Frustrating spins 5/2 on a 6-site fragment of the face-centred cubic lattice

All 6 sites have spin s = 5/2. H = Σ J Sᵢ·Sⱼ over 8 bonds:
J = 3 on 1–2, 3–4
J = 2 on 2–5, 2–6, 3–5, 3–6
J = x on 2–3, 5–6
As x rises from 0, bound the first point x* at which the ground state's total spin changes.

Bounds are rounded outwards (lower ones down, upper ones up), and the intercepts and slopes of the states' lines are rounded up. Percentages come from the printed bounds.

Write H = A + xB. For x ≤ 0, Lieb–Mattis applies to the sublattices {1,4,5,6} and {2,3}, of spins 4×5/2 = 10 and 2×5/2 = 5, so S = 5. Let E be the lowest energy with S = 5, and F that of the other 15 sectors. Certified diagonalization (0.6 s) gives, at x = 0:
S | multiplets | energy ≥ | slope ⟨B⟩ ≤
1 | 315 | −76.253 | 10.272
2 | 475 | −82.647 | 10.515
3 | 575 | −88.501 | 10.883
4 | 609 | −93.915 | 11.353
5 | 581 | −98.974 | 11.899
6 | 505 | −88.174 | 12.009
7 | 405 | −75.641 | 12.091
8 | 300 | −61.368 | 12.162
The 8 sectors left out have energy ≥ −69.238.

Split B into solvable pieces:
  S₂·S₃ ≥ −(5/2)×(5/2 + 1) = −8.75
  S₅·S₆ ≥ −(5/2)×(5/2 + 1) = −8.75
So B ≥ −8.75 − 8.75 = −17.5. By Weyl, F ≥ −93.915 − 17.5x while E's state at x = 0 gives E ≤ −98.973 + 11.899x, so x* ≥ 5.058/29.399 ≥ 0.172.

E and F are concave, so they lie above their chords and below their states' lines ⟨A⟩ + x⟨B⟩. The spin holds while one of E's lines is under F's chords, and has changed once one of F's lines is under E's chords. A coarse scan first finds the spin changed at x = 2, so start there.
x = 2: E ≥ −76.327 with line −96.744 + 10.209x, and F ≥ −79.143 (S = 0) with line −48.897 − 15.122x.
  −98.973 + 11.899x minus F's chord is −5.058 at 0 and 3.968 at 2, so x* ≥ 2×5.058/9.026 ≥ 1.12.
  −48.897 − 15.122x minus E's chord is 50.077 at 0 and −2.814 at 2, so x* ≤ 2×50.077/52.891 ≤ 1.90.
x = 1.5: E ≥ −81.648 with line −98.144 + 10.999x, and F ≥ −79.862 (S = 4) with line −87.728 + 5.245x.
  [0, 1.5] is safe: at worst, at 1.5, −81.645 < −79.862.
  −98.144 + 10.999x minus F's chord is −1.7835 at 1.5 and 2.997 at 2, so x* ≥ 1.5 + 0.5×1.7835/4.7805 ≥ 1.68.
  −87.728 + 5.245x minus E's chord is 1.7875 at 1.5 and −0.911 at 2, so x* ≤ 1.5 + 0.5×1.7875/2.6985 ≤ 1.84.
x = 1.8: E ≥ −78.407 with line −97.452 + 10.581x, and F ≥ −78.398 (S = 4) with line −86.449 + 4.474x.
  [1.5, 1.8] is safe: at worst, at 1.8, −78.406 < −78.398.
  −97.452 + 10.581x minus F's chord is −0.0082 at 1.8 and 2.853 at 2, so x* ≥ 1.8 + 0.2×0.0082/2.8612 ≥ 1.8005.
  −86.449 + 4.474x minus E's chord is 0.0112 at 1.8 and −1.174 at 2, so x* ≤ 1.8 + 0.2×0.0112/1.1852 ≤ 1.8019.

So 1.8005 ≤ x* ≤ 1.8019. The width is 0.078% of the lower end, and Weyl's bound reached 9.6% of that end. To first order in x, S = 4 would cross at (−93.915 + 98.974)/(11.899 − 11.353) ≈ 9.27. Classical spins start to cant near 2.00. Further diagonalization finds a ground state with S = 4 at x = 1.81; S = 0 at x = 2, 3, 4, 6, 10 and 20.